Quantum Max Cut on a graph with 7 vertices and 11 edges

On 7 qubits, hᵢⱼ = (1 − SWAPᵢⱼ)/2 projects on a singlet. Bound the top eigenvalue λ of Σ hᵢⱼ over the 11 edges 1–2, 1–3, 2–3, 3–4, 3–5, 3–6, 3–7, 4–5, 5–6, 5–7, 6–7.

Bounds are rounded outwards (lower ones down, upper ones up). Percentages come from the printed bounds, and the share of λ that the matching achieves is rounded down.

Any state's score bounds λ from below. A maximum cut, {1,2,4,6,7} | {3,5}, misses 1–2, 3–5, 6–7, and scores 8/2 as a product state. Singlets on the matching 1–3, 4–5, 6–7 leave 1/4 on the other edges, and score 3 + 8/4 = 5.

From above, a star of d edges has Σh ≤ (d+1)/2, so the positive parts of 2⟨h⟩ − 1 form a fractional matching. Its dual, yᵢ + yⱼ ≥ 1 with y = 1/2 on every vertex, gives λ ≤ (11 + 3.5)/2 = 7.25.

Squares of Hermitian operators are nonnegative, and expand by h² = h and {hᵢⱼ, hᵢₖ} = (hᵢⱼ + hᵢₖ − hⱼₖ)/2.
  (2 − (h₃₄ + h₃₆ + h₃₇) − 2h₃₅)² = 4 − (h₃₄ + h₃₅ + h₃₆ + h₃₇ + h₄₅ + h₅₆ + h₅₇) − 0.5(h₄₆ + h₄₇ + h₆₇), weight 12
  (3 − 2(h₁₂ + h₁₃ + h₂₃))² = 9 − 6(h₁₂ + h₁₃ + h₂₃), weight 3
  (3 − 2(h₃₄ + h₃₅ + h₄₅))² = 9 − 6(h₃₄ + h₃₅ + h₄₅), weight 1
  (3 − 2(h₃₆ + h₃₇ + h₆₇))² = 9 − 6(h₃₆ + h₃₇ + h₆₇), weight 1
  (3 − 2(h₅₆ + h₅₇ + h₆₇))² = 9 − 6(h₅₆ + h₅₇ + h₆₇), weight 1
The weighted sum is ≥ 0, with constant 12×4 + 3×9 + 9 + 9 + 9 = 102. Dropping non-edges, each coefficient of −h should reach 18:
  1–2: 3×6 = 18
  1–3, 2–3: 3×6 = 18
  3–4: 12×1 + 6 = 18
  3–5: 12×1 + 6 = 18
  3–6, 3–7: 12×1 + 6 = 18
  4–5: 12×1 + 6 = 18
  5–6, 5–7: 12×1 + 6 = 18
  6–7: 12×0.5 + 2×6 = 18
So λ ≤ 102/18 < 5.6667.

Diagonalization certifies 5.49999 ≤ λ ≤ 5.50001. Measured from the lower end, the stars are 32% off and these squares 3.0%. At level k of a hierarchy, a semidefinite program finds the best sum of squares of degree-k polynomials in Paulis or swaps:
  Pauli level 1 (12 moments): λ ≤ 6.8751, 25% off
  swap level 1 (53 moments): λ ≤ 5.5143, 0.26% off
  Pauli level 2 (53 moments): λ ≤ 5.50035, 0.0065% off
  swap level 2 (89 moments, 0.7 s): λ ≤ 5.50001, <0.001% off

Uncertified ⟨h⟩ at swap level 1 (in brackets, the top eigenstate), for one edge of each symmetry class: 1.00 (1.00) on 1–2, 0.25 (0.25) on 1–3, 0.71 (0.67) on 3–4, 0.00 (0.00) on 3–5, 0.62 (0.67) on 3–6, 0.71 (0.67) on 4–5, 0.62 (0.67) on 5–6, 0.09 (0.00) on 6–7. The relaxation puts 4.059 on the 10 pairs within {3…7}, where a total spin ≥ 1/2 allows (5 − 1)(5 + 3)/8 = 4. That constraint alone gives 5.50001, closing over 99% of the gap. Summed before rounding, the relaxation puts 4.014 on 3–4, 3–5, 3–6, 3–7, 4–5, 5–6, 5–7, 6–7, whose top eigenvalue is ≈ 4.000. That constraint alone gives 5.50001, closing over 99% of the gap.

Total spin 7/2 scores 0. For each lower total spin S, the top eigenvalue, and its bound from swap level 1 with ⟨hS²⟩ = S(S+1)⟨h⟩ imposed:
  S = 5/2, irrep [6,1], dimension 7 − 1 = 6: 3.5; bound 3.501
  S = 3/2, irrep [5,2], dimension 21 − 7 = 14: 5; bound 5.001
  S = 1/2, irrep [4,3], dimension 35 − 21 = 14: 5.5; bound 5.501
Only S = 1/2 has a bound reaching λ.

By the printed squares alone, the matching achieves 5/5.6667 ≥ 88.2% of λ.